A lower bound worked in full for NCCHS with C1–S at 3.2 Å, (4e, 4o)

The model geometry is planar Cs, with these bond lengths in Å: C1–S 1.61; C1–C2 1.43; C2–N 1.16; C1–H 1.10. Angles: C1–C2–N 180°, S–C1–C2 124°, H–C1–C2 114°. From there C1–S is set to 3.2 Å, the pieces moving rigidly. H is the Coulomb Hamiltonian of 4 electrons in the 4 natural orbitals of a ¹A′ CASSCF/cc-pVDZ solution, with 16 inner orbitals (14 a′, 2 a″) kept full.

Orbitals (Cs labels; main atomic weights):
1 (a′): σ(C1–S); S 3p 50%, C1 2p 35%
2 (a″): π(C1–S); S 3p 51%, C1 2p 44%
3 (a″): π*(C1–S); S 3p 49%, C1 2p 46%
4 (a′): σ*(C1–S); S 3p 50%, C1 2p 34%

With E_pq = Σ_σ a†_pσ a_qσ, and leaving out the constant energy of the nuclei and inner orbitals, H = Σ h_pq E_pq + ½ Σ (pq|rs)(E_pq E_rs − δ_qr E_ps). The integrals below, rounded to whole millihartrees (mEh), define this finite model, whose lower bounds say nothing about the continuum. Those not related to them by permutation symmetry are zero.
h₁₁ = −1349, h₂₂ = −1225, h₃₃ = −1214, h₄₄ = −1287, h₁₄ = −69, h₂₃ = 1
(11|11) = 367, (22|22) = 325, (33|33) = 331, (44|44) = 379, (11|22) = 311, (11|33) = 312, (11|44) = 371, (22|33) = 328, (22|44) = 319, (33|44) = 321
(12|12) = 18, (13|13) = 16, (14|14) = 176, (23|23) = 174, (24|24) = 18, (34|34) = 20
(11|14) = 33, (11|23) = 12, (12|13) = 4, (12|24) = 4, (12|34) = 19, (13|24) = 17, (13|34) = 5, (14|22) = 17, (14|23) = 144, (14|33) = 20, (14|44) = 30, (22|23) = 6, (23|33) = 11, (23|44) = 10, (24|34) = 4

Enclose its lowest singlet energy E by a trial state and a certificate short enough to check.

Energy bounds are rounded outwards (lower ones down, upper ones up), and floors on eigenvalues and the certificate's constant are rounded down. Gaps come from the printed energies.

The determinant Φ with occupations |2200⟩ has E₀ = 2h₁₁ + 2h₂₂ + (11|11) + (22|22) + 4(11|22) − 2(12|12) = −3248. These orthogonal functions have its spin:
E₃₂²Φ/2, with coupling to Φ (23|23) = 174, lies −2h₂₂ + 2h₃₃ − (22|22) + (33|33) − 4(11|22) + 4(11|33) + 2(12|12) − 2(13|13) = 36 above it
E₄₁²Φ/2, with coupling to Φ (14|14) = 176, lies −2h₁₁ + 2h₄₄ − (11|11) + (44|44) − 4(11|22) + 4(22|44) + 2(12|12) − 2(24|24) = 168 above it
E₃₁²E₄₂²Φ/4, with coupling to Φ 0
E₃₁E₄₂Φ, with squared norm 4 and coupling to Φ 4(13|24) − 2(14|23) = −220
On Φ and these, H − E₀ has the lower triangle [0; 174, 36; 176, 0, 168; 0, 176, 174, 200; −220, −326, −326, −220, −100]. The coefficients 1, −1.16, −0.82, 0.59, −0.29 give E ≤ −3248 − 1050.4708/3.7025 ≤ −3531.71. Full CI, which is numerically exact, gives E ≤ −3547.343, so the correlation energy E₀ − E is 299.343 mEh.

On 4 electrons, H is a sum over pairs of K = (h + h′)/3 + v, where h and h′ act on the pair's two electrons and v is their repulsion. A singlet has on average 3 singlet and 3 triplet pairs. Each costs at least K's lowest eigenvalue for its spin (the D condition). The normalized pair 11 has 2×(−1349)/3 + 367 = −532.3, and 12 has (−1349 − 1225)/3 + 311 ± 18. Here are K's blocks, as rounded lower triangles, each with a floor on its eigenvalues that was proved by exact elimination.
Singlet 11, 14, 22, 23, 33, 44: [−532.3; 14.1, −331.7; 18.0, 5.7, −491.7; 5.7, 36.0, 9.0, −311.0; 16.0, 7.1, 174.0, 16.0, −478.3; 176.0, 9.9, 18.0, 5.7, 20.0, −479.0] ≥ −683.9
Singlet 12, 13, 24, 34: [−529.0; 16.3, −526.3; −2.0, 163.0, −500.3; 161.0, 2.0, 14.3, −492.7] ≥ −690.5
Triplet 12, 13, 24, 34: [−565.0; 8.3, −558.3; 10.0, −125.0, −536.3; −127.0, 8.0, 6.3, −532.7] ≥ −691.4
Triplet 14, 23: [−683.7; 2.0, −659.0] ≥ −683.9
So E ≥ −3×690.5 − 3×691.4 = −4145.7, a gap of 200% of the correlation energy.

Holes give the Q condition. The full shell has the Fock elements F₁₁ = −1349 + 367 + 2×311 − 18 + 2×312 − 16 + 2×371 − 176 = 796, F₂₂ = −1225 + 325 + 2×311 − 18 + 2×328 − 174 + 2×319 − 18 = 806, F₃₃ = −1214 + 331 + 2×312 − 16 + 2×328 − 174 + 2×321 − 20 = 829, F₄₄ = −1287 + 379 + 2×371 − 176 + 2×319 − 18 + 2×321 − 20 = 900, F₁₄ = 59 and F₂₃ = 54, and the energy tr(h + F) = −1744. Its 4 holes have −F for h and the same repulsion, and form 3 singlet and 3 triplet pairs.
Singlet 11, 14, 22, 23, 33, 44: [−163.7; 18.9, −18.3; 18.0, 5.7, −212.3; 5.7, 36.0, −17.0, −43.0; 16.0, 7.1, 174.0, −9.9, −221.7; 176.0, 14.6, 18.0, 5.7, 20.0, −221.0] ≥ −391.4
Singlet 12, 13, 24, 34: [−205.0; −2.0, −213.7; 1.3, 163.0, −231.7; 161.0, 5.3, −4.0, −235.3] ≥ −390.7
Triplet 12, 13, 24, 34: [−241.0; −10.0, −245.7; 6.7, −125.0, −267.7; −127.0, 4.7, −12.0, −275.3] ≥ −390.2
Triplet 14, 23: [−370.3; 2.0, −391.0] ≥ −391.2
So E ≥ −1744 − 3×391.4 − 3×391.2 = −4091.8, a gap of 182%.

Subtracting squares first does better. Let γ_pq = ⟨E_pq⟩ and Γ_pq,rs = Σ_στ ⟨a†_pσ a†_qτ a_sτ a_rσ⟩ = Γ_qp,sr = Γ_rs,pq in a real state, so that ⟨H⟩ = Σ h_pq γ_pq + ½ Σ (pr|qs) Γ_pq,rs. ‖B‖² is ⟨B†B⟩ summed over any spin components, and P†_pq = a†_p↑a†_q↓ + a†_q↑a†_p↓ (one term if p = q).
s₁ = ‖E₁₄ + 0.79E₂₃ + 0.76E₃₂ + 0.65E₄₁‖² = 0.4225γ₁₁ + 0.5776γ₂₂ + 0.6241γ₃₃ + γ₄₄ + 1.4225Γ₁₄,₄₁ + 1.2017Γ₂₃,₃₂ + 1.3Γ₁₁,₄₄ + 2.547Γ₁₂,₄₃ + 2.568Γ₁₃,₄₂ + 1.2008Γ₂₂,₃₃
s₂ = ‖P†₁₁ + 0.94P†₁₄ + 0.67P†₄₄‖² = 3.2161 − 1.8836γ₁₁ − 1.3325γ₄₄ − 3.1396γ₁₄ + 0.5Γ₁₁,₁₁ + 0.8836Γ₁₄,₁₄ + 0.8836Γ₁₄,₄₁ + 0.22445Γ₄₄,₄₄ + 1.88Γ₁₁,₁₄ + 0.67Γ₁₁,₄₄ + 1.2596Γ₁₄,₄₄
s₃ = ‖P†₂₂ + 0.81P†₃₃ − 0.77P†₂₃‖² = 2.8419 − 1.5929γ₂₂ − 1.249γ₃₃ + 2.7874γ₂₃ + 0.5Γ₂₂,₂₂ + 0.5929Γ₂₃,₂₃ + 0.5929Γ₂₃,₃₂ + 0.32805Γ₃₃,₃₃ − 1.54Γ₂₂,₂₃ + 0.81Γ₂₂,₃₃ − 1.2474Γ₂₃,₃₃
s₄ = ‖P†₁₄ − 0.68P†₁₁ − 0.39P†₄₄‖² = 2.6145 − 1.4624γ₁₁ − 1.1521γ₄₄ + 2.14γ₁₄ + 0.2312Γ₁₁,₁₁ + Γ₁₄,₁₄ + Γ₁₄,₄₁ + 0.07605Γ₄₄,₄₄ − 1.36Γ₁₁,₁₄ + 0.2652Γ₁₁,₄₄ − 0.78Γ₁₄,₄₄
s₅ = ‖E₁₂ + 0.67E₂₁ + 0.46E₄₃‖² = 0.4489γ₁₁ + γ₂₂ + 0.2116γ₃₃ + 1.4489Γ₁₂,₂₁ + 0.2116Γ₃₄,₄₃ + 1.34Γ₁₁,₂₂ + 0.92Γ₁₃,₂₄ + 0.6164Γ₁₄,₂₃

In ⟨H⟩ − 99s₁ − 25.6s₂ − 15.9s₃ − 12.2s₄ − 2.7s₅, these coefficients change:
constant: −3.2161×25.6 − 2.8419×15.9 − 2.6145×12.2 ≥ −159.42
γ₁₁: −1349 − 0.4225×99 + 1.8836×25.6 + 1.4624×12.2 − 0.4489×2.7 ≈ −1325.98
γ₂₂: −1225 − 0.5776×99 + 1.5929×15.9 − 2.7 ≈ −1259.56
γ₃₃: −1214 − 0.6241×99 + 1.249×15.9 − 0.2116×2.7 ≈ −1256.5
γ₄₄: −1287 − 99 + 1.3325×25.6 + 1.1521×12.2 ≈ −1337.83
γ₁₄: −138 + 3.1396×25.6 − 2.14×12.2 ≈ −83.73
γ₂₃: 2 − 2.7874×15.9 ≈ −42.32
Γ₁₁,₁₁: 183.5 − 0.5×25.6 − 0.2312×12.2 ≈ 167.88
Γ₁₂,₂₁: 18 − 1.4489×2.7 ≈ 14.09
Γ₁₄,₁₄: 371 − 0.8836×25.6 − 12.2 ≈ 336.18
Γ₁₄,₄₁: 176 − 1.4225×99 − 0.8836×25.6 − 12.2 ≈ 0.35
Γ₂₂,₂₂: 162.5 − 0.5×15.9 = 154.55
Γ₂₃,₂₃: 328 − 0.5929×15.9 ≈ 318.57
Γ₂₃,₃₂: 174 − 1.2017×99 − 0.5929×15.9 ≈ 45.6
Γ₃₃,₃₃: 165.5 − 0.32805×15.9 ≈ 160.28
Γ₃₄,₄₃: 20 − 0.2116×2.7 ≈ 19.43
Γ₄₄,₄₄: 189.5 − 0.22445×25.6 − 0.07605×12.2 ≈ 182.83
Γ₁₁,₁₄: 66 − 1.88×25.6 + 1.36×12.2 ≈ 34.46
Γ₁₁,₂₂: 18 − 1.34×2.7 ≈ 14.38
Γ₁₁,₄₄: 176 − 1.3×99 − 0.67×25.6 − 0.2652×12.2 ≈ 26.91
Γ₁₂,₄₃: 288 − 2.547×99 ≈ 35.85
Γ₁₃,₂₄: 38 − 0.92×2.7 ≈ 35.52
Γ₁₃,₄₂: 288 − 2.568×99 ≈ 33.77
Γ₁₄,₂₃: 38 − 0.6164×2.7 ≈ 36.34
Γ₁₄,₄₄: 60 − 1.2596×25.6 + 0.78×12.2 ≈ 37.27
Γ₂₂,₂₃: 12 + 1.54×15.9 ≈ 36.49
Γ₂₂,₃₃: 174 − 1.2008×99 − 0.81×15.9 ≈ 42.24
Γ₂₃,₃₃: 22 + 1.2474×15.9 ≈ 41.83
Sharing each, unrounded, among its equal moments gives new integrals, and a new K.
Singlet 11, 14, 22, 23, 33, 44: [−548.23; 4.63, −551.40; 14.38, 5.66, −530.60; 5.66, 35.17, 15.82, −474.51; 16.00, 7.07, 42.24, 19.61, −517.10; 26.91, 6.62, 18.00, 5.66, 20.00, −526.24] ≥ −566.69
Singlet 12, 13, 24, 34: [−536.76; 8.95, −532.83; 7.04, 34.64, −528.80; 34.92, 11.04, 6.95, −524.35] ≥ −566.69
Triplet 12, 13, 24, 34: [−564.93; 0.95, −564.83; 0.96, 0.87, −564.80; −0.92, −1.04, −1.05, −563.21] ≥ −565.89
Triplet 14, 23: [−552.11; 1.17, −565.72] ≥ −565.82
So E ≥ −159.42 − 3×566.69 − 3×565.89 = −3557.16, a gap of 3.3%, and with the short trial state −3557.16 ≤ E ≤ −3531.71.

What each square buys, with the weights optimized afresh each time:
square | E ≥ with those up to it | E ≥ with all but it
s₁ | −3627.0 | −4055
s₂ | −3593.3 | −3617.6
s₃ | −3584.1 | −3590.8
s₄ | −3566.4 | −3576.9
s₅ | −3556.7 | −3566.4

A semidefinite program over all squares of aa, a†a† and a†a (DQG) certifies −3549.40 (a gap of 0.69%, in 0.02 s). Adding T1 and T2′, the sums of two squares of cubic operators whose three-electron terms cancel, gives −3547.381 (a gap of 0.013%, in 0.04 s).